A ground-state bootstrap for a spin-½ chain with XXZ, ZZ and X terms

Each site n ∈ ℤ has a spin ½, with Pauli matrices Xₙ, Yₙ, Zₙ, and

H = Σₙ [XₙXₙ₊₁Zₙ₊₂ − ZₙZₙ₊₁ − 2 Xₙ].

Without a trial state, bound ⟨ZₙXₙ₊₁⟩ and the energy per site, e, in every translation-invariant ground state.

Bounds are rounded outwards (lower ones down, upper ones up). Widths and percentages come from the printed bounds.

A ground state is stationary and no local operator A can lower its energy, so ⟨[H, A]⟩ = 0 and ⟨A†[H, A]⟩ ≥ 0. Here

[H, Xₙ] = 2i(−Zₙ₋₁Yₙ − YₙZₙ₊₁ + Xₙ₋₂Xₙ₋₁Yₙ),
[H, Yₙ] = 2i(−2Zₙ + Zₙ₋₁Xₙ + XₙZₙ₊₁ − Xₙ₋₂Xₙ₋₁Xₙ + Xₙ₋₁ZₙZₙ₊₁ + ZₙXₙ₊₁Zₙ₊₂),
[H, Zₙ] = 2i(2Yₙ − Xₙ₋₁YₙZₙ₊₁ − YₙXₙ₊₁Zₙ₊₂).

A semidefinite program over locally translation-invariant density matrices on four spins gives only ⟨ZₙXₙ₊₁⟩ ≥ −0.708. Each line adds one equation, or the real part of one inequality, rescaled and with its strings translated to the origin. It was picked for its gain and brevity, from up to 12 violated ones tried at that step. Its value at the previous optimum and the program's new bound follow.
- A = Y₁ + iZ₁: ⟨4X₁ + 2X₁Z₂ + 2Z₁Z₂ + 2X₁Z₃ − 5X₁X₂Z₃⟩ ≥ 4 (was 0.00), and now ⟨ZₙXₙ₊₁⟩ ≥ −0.574.
- A = Y₁X₂: ⟨2Z₁X₂ − Z₁Z₃ + Y₁Y₂Z₃ − Z₁X₂X₃ + X₁X₂X₃X₄⟩ = 0 (was −0.73), and now ⟨ZₙXₙ₊₁⟩ ≥ −0.499.
- A = Y₁: ⟨2Z₁ − X₁Z₂ − Z₁X₂ + X₁X₂X₃ − X₁Z₂Z₃ − Z₁X₂Z₃⟩ = 0 (was 0.62), and now ⟨ZₙXₙ₊₁⟩ ≥ −0.469.
- A = Y₁Z₂ + Z₁Y₂ + 2iZ₁Z₂: ⟨16X₁ − 8X₁X₂ + 2X₁Z₂ − Y₁Y₂ + 2Z₁Z₂ + 2X₁Z₃ − 6X₁X₂Z₃ − X₁X₃Z₄ + 2X₁X₂X₃Z₄⟩ ≥ 8 (was 7.00), and now ⟨ZₙXₙ₊₁⟩ ≥ −0.462.

Starting afresh from ⟨ZₙXₙ₊₁⟩ ≤ 0.708:
- A = Y₁X₂: ⟨2Z₁X₂ − Z₁Z₃ + Y₁Y₂Z₃ − Z₁X₂X₃ + X₁X₂X₃X₄⟩ = 0 (was 1.41), and now ⟨ZₙXₙ₊₁⟩ ≤ 0.604.
- A = 2X₂ + 2iZ₁Y₂ − Z₁Z₂: ⟨11X₁ − 4X₁X₂ + 2X₁Z₂ − 2Y₁Y₂ + 10Z₁Z₂ − 4Z₁Z₃ − 5X₁X₂Z₃ + Z₁X₂Z₃ − Z₁Z₂X₃Z₄⟩ ≥ 8 (was 0.85), and now ⟨ZₙXₙ₊₁⟩ ≤ 0.537.
- A = Z₂ − 2iY₁X₂ + 2Z₁X₂: ⟨8X₁ + 4X₁Z₂ − 2Y₁Y₂ + 6Z₁Z₂ − 7X₁X₂Z₃ − 4X₁Z₂Z₃ − Z₁X₂Z₃ + 2Z₁Z₂Z₃ + Z₁Z₂X₃Z₄⟩ ≥ 8 (was 6.73), and now ⟨ZₙXₙ₊₁⟩ ≤ 0.508.
- A = Y₁ + 2iZ₁: ⟨10X₁ + 4X₁Z₂ + 2Z₁Z₂ + 4X₁Z₃ − 11X₁X₂Z₃⟩ ≥ 8 (was 7.64), and now ⟨ZₙXₙ₊₁⟩ ≤ 0.503.

Starting afresh from e ≤ 2.279:
- A = Y₁Y₂ + iY₁Z₂: ⟨8X₁ − 4X₁X₂ + 2X₁Z₂ + 4Z₁Z₂ − 5X₁X₂Z₃ − 2Z₁Z₂X₃ + 2X₁X₂Z₃X₄⟩ ≥ 4 (was −14.30), and now e ≤ 0.149.
- A = 2Y₁X₂ + 2iZ₁X₂ − Z₁Y₂: ⟨20X₁ + 18Z₁Z₂ + 4X₁Z₃ − 13X₁X₂Z₃ − 8X₁Z₂Z₃⟩ ≥ 16 (was −5.06), and now e ≤ −0.504.
- A = Y₁Z₂ + Z₁Y₂ + 2iZ₁Z₂: ⟨16X₁ − 8X₁X₂ + 2X₁Z₂ − Y₁Y₂ + 2Z₁Z₂ + 2X₁Z₃ − 6X₁X₂Z₃ − X₁X₃Z₄ + 2X₁X₂X₃Z₄⟩ ≥ 8 (was 0.31), and now e ≤ −0.952.

The state may be averaged over complex conjugation and over the Pauli strings that commute with H, which settles many equations. With the remaining ones that fit the window (for single strings A within it), and the inequalities of all A on k adjacent spins, the bounds are as follows. Widths are those of e, relative to the estimate |e| ≈ 2.39892 from the trial state below.

spins | k | equations | ⟨ZₙXₙ₊₁⟩ | e | width / |e| | time
3 | 1 | 1 | −0.651 to 0.636 | −2.441 to −0.094 | 98% | 0.06 s
4 | 2 | 6 | −0.427 to 0.373 | −2.416 to −1.595 | 34% | 0.1 s
5 | 3 | 28 | −0.3957 to −0.352 | −2.4018 to −2.357 | 1.9% | 1 s
6 | 3 | 121 | −0.395 to −0.384 | −2.3991 to −2.3894 | 0.40% | 29 s

A matrix-product state of bond dimension 16 has ⟨ZₙXₙ₊₁⟩ = −0.3944 and proves e ≤ −2.39892. On five spins:

conditions | ⟨ZₙXₙ₊₁⟩
equations only | −0.519 to 0.503
equations, k = 1 | −0.406 to 0.382
equations, k = 2 | −0.398 to 0.178
equations, k = 3 | −0.3957 to −0.352
e ≤ −2.39892 only | −0.420 to −0.368
equations, k = 3, e ≤ −2.39892 | −0.3957 to −0.3916

On five spins positivity alone gives e ≥ −2.4018, and commutators add nothing to these digits. Without a trial state, the best bounds are −0.395 ≤ ⟨ZₙXₙ₊₁⟩ ≤ −0.384 and −2.3991 ≤ e ≤ −2.3894. They come from the first table's row for six spins. The programs' certificates are not printed.